The best shape of cluster for the Kondo lattice model on the two-leg ladder at n = 1

Spin-½ electrons move on an infinite one-dimensional lattice with sites A and B in each cell. Each site i also has a localized spin ½, labelled i′. Each cell's bonds, with the far end's cell offset in brackets, are of two types:
  α (legs): A–A(1), B–B(1)
  β (rungs): A–B
Each site has three bonds.

  H = −Σ_bonds t T_ij + Σ_sites J_K S_i·S_i′,

with T_ij = Σ_σ (c†_iσ c_jσ + h.c.) and S_i the spin at i. Here t = 1 and J_K = 4. There is n = 1 electron per site, and e is the ground-state energy per site.

Which of these clusters of four sites gives the highest lower bound on e? Sites are named by position, so B1 is site B of cell 1.
  (a) A0 B0 A1 A2
  (b) A0 A1 B1 A2
  (c) A0 A1 B1 B2
  (d) A0 B0 A1 B1

Bounds are rounded outwards (lower ones down, upper ones up). Gaps come from the printed numbers.

Averaging a ground state over the lattice's symmetries keeps its energy and gives equivalent terms equal means. All sites are equivalent. So if a cluster operator h has the same total coefficient, for each type of term, as one cell of H, then 2e = ⟨h⟩, which is at least the lowest level λ of h over all sectors of particle number and Sᶻ. Particle–hole symmetry makes a chemical potential unnecessary. A cluster's means refer to the lowest state of h, or to a mixture if there are several. A cell has two α bonds and one β bond, so with the sites numbered as listed, equal weights are:
cluster | bonds | shape | weight of a bond (α, β) | of a site
(a) | α 13 34, β 12 | path | 1, 1 | 1/2
(b) | α 12 24, β 23 | star | 1, 1 | 1/2
(c) | α 12 34, β 23 | path | 1, 1 | 1/2
(d) | α 13 24, β 12 34 | 4-ring | 1, 1/2 | 1/2

Upper bounds come from trial states. Uncorrelated sites, filled at random so as to minimize just the on-site terms, have energy −3. A Fermi sea among frozen local spins (hardly any net spin) gives e ≤ −1.8479. Matrix-product states of bond dimension 16, 40 and 100 give e ≤ −3.2399, −3.2509 and −3.2515. A gap is the distance from a lower bound to −3.2515, relative to the energy −3 + 3.2515 = 0.2515 gained over the uncorrelated sites.

N lists the particle numbers in one optimal mixture, with uncertified probabilities.
cluster | equal weights | optimized weights | gap | N | seconds
(a) | −3.5372 | −3.4037 | 61% | 4 | 0.2
(b) | −3.5267 | −3.2685 | 6.8% | 4 | 0.2
(c) | −3.5372 | −3.4607 | 83% | 4 | 0.1
(d) | −3.4433 | −3.4433 | 76% | 4 | 0.1

Cluster (b) is best after optimization, while with equal weights (d) is best. More bonds do not settle it: (d) has 4, against 3 in (b). Reweighting helps (b) most, by 0.2582.

The weights of (c) round to
  h = −2(T_12 + T_34)/2 − T_23 + 0.07(S_1·S_1′ + S_4·S_4′)/2 + 7.93(S_2·S_2′ + S_3·S_3′)/2.
With 0, 1, 2, … electrons the lowest levels are about 0.00, −3.88, −6.73, −6.83, −6.921, −6.83, −6.73, −3.88, 0.00. The proved minimum gives e ≥ −6.9214/2 = −3.4607.

The weights of (a) round to
  h = −1.5 T_13 − 0.5 T_34 − T_12 + 5.26 S_1·S_1′ + 0.06 S_2·S_2′ + 2.68 S_3·S_3′.
The levels are about 0.00, −4.70, −6.71, −6.790, −6.807, −6.790, −6.71, −4.70, 0.00. The proved minimum gives e ≥ −6.8073/2 ≥ −3.4037.

For (b), h is the sum over rows of the coefficient times the average of the operators.
operators | equal share | mean at equal shares (uncertified) | optimized coefficient, rounded
S_i·S_i′, total 8:
  S_1·S_1′, S_4·S_4′ | 1/2 | −0.66 | 0.1
  S_2·S_2′ | 1/4 | −0.50 | 7.85
  S_3·S_3′ | 1/4 | −0.66 | 0.05
The terms that leave no choice add −2(T_12 + T_24)/2 − T_23.
The levels are about 0.00, −6.36, −6.47, −6.503, −6.537, −6.503, −6.47, −6.36, 0.00. The proved minimum gives e ≥ −6.5370/2 = −3.2685. Equal weights let ⟨S_2·S_2′⟩ exceed ⟨S_3·S_3′⟩ by 0.16, and the optimum brings both to about −0.67.

The gap 0.0170 of (b) splits among the terms of H by the difference of their uncertified means:
term | coefficient per site | mean in the bound | in the best trial state | part of the gap
T_ij on α bonds | −1 | 0.3850 | 0.3373 | 0.0477
T_ij on β bonds | −0.5 | 0.3850 | 0.3312 | 0.0269
S_i·S_i′ | 4 | −0.6728 | −0.6872 | −0.0576

Two shapes can share H, each adding its own λ. Pairing (b) with (a), (c) or (d) gains nothing at this precision.

Result: −3.2685 ≤ e ≤ −3.2515, a gap of 6.8%. The lower bound comes from cluster (b), as worked above.

With J_K tripled, the optimized bounds become (a) −9.1262, (b) −9.0839, (c) −9.1408 and (d) −9.1404, so the lead is unchanged.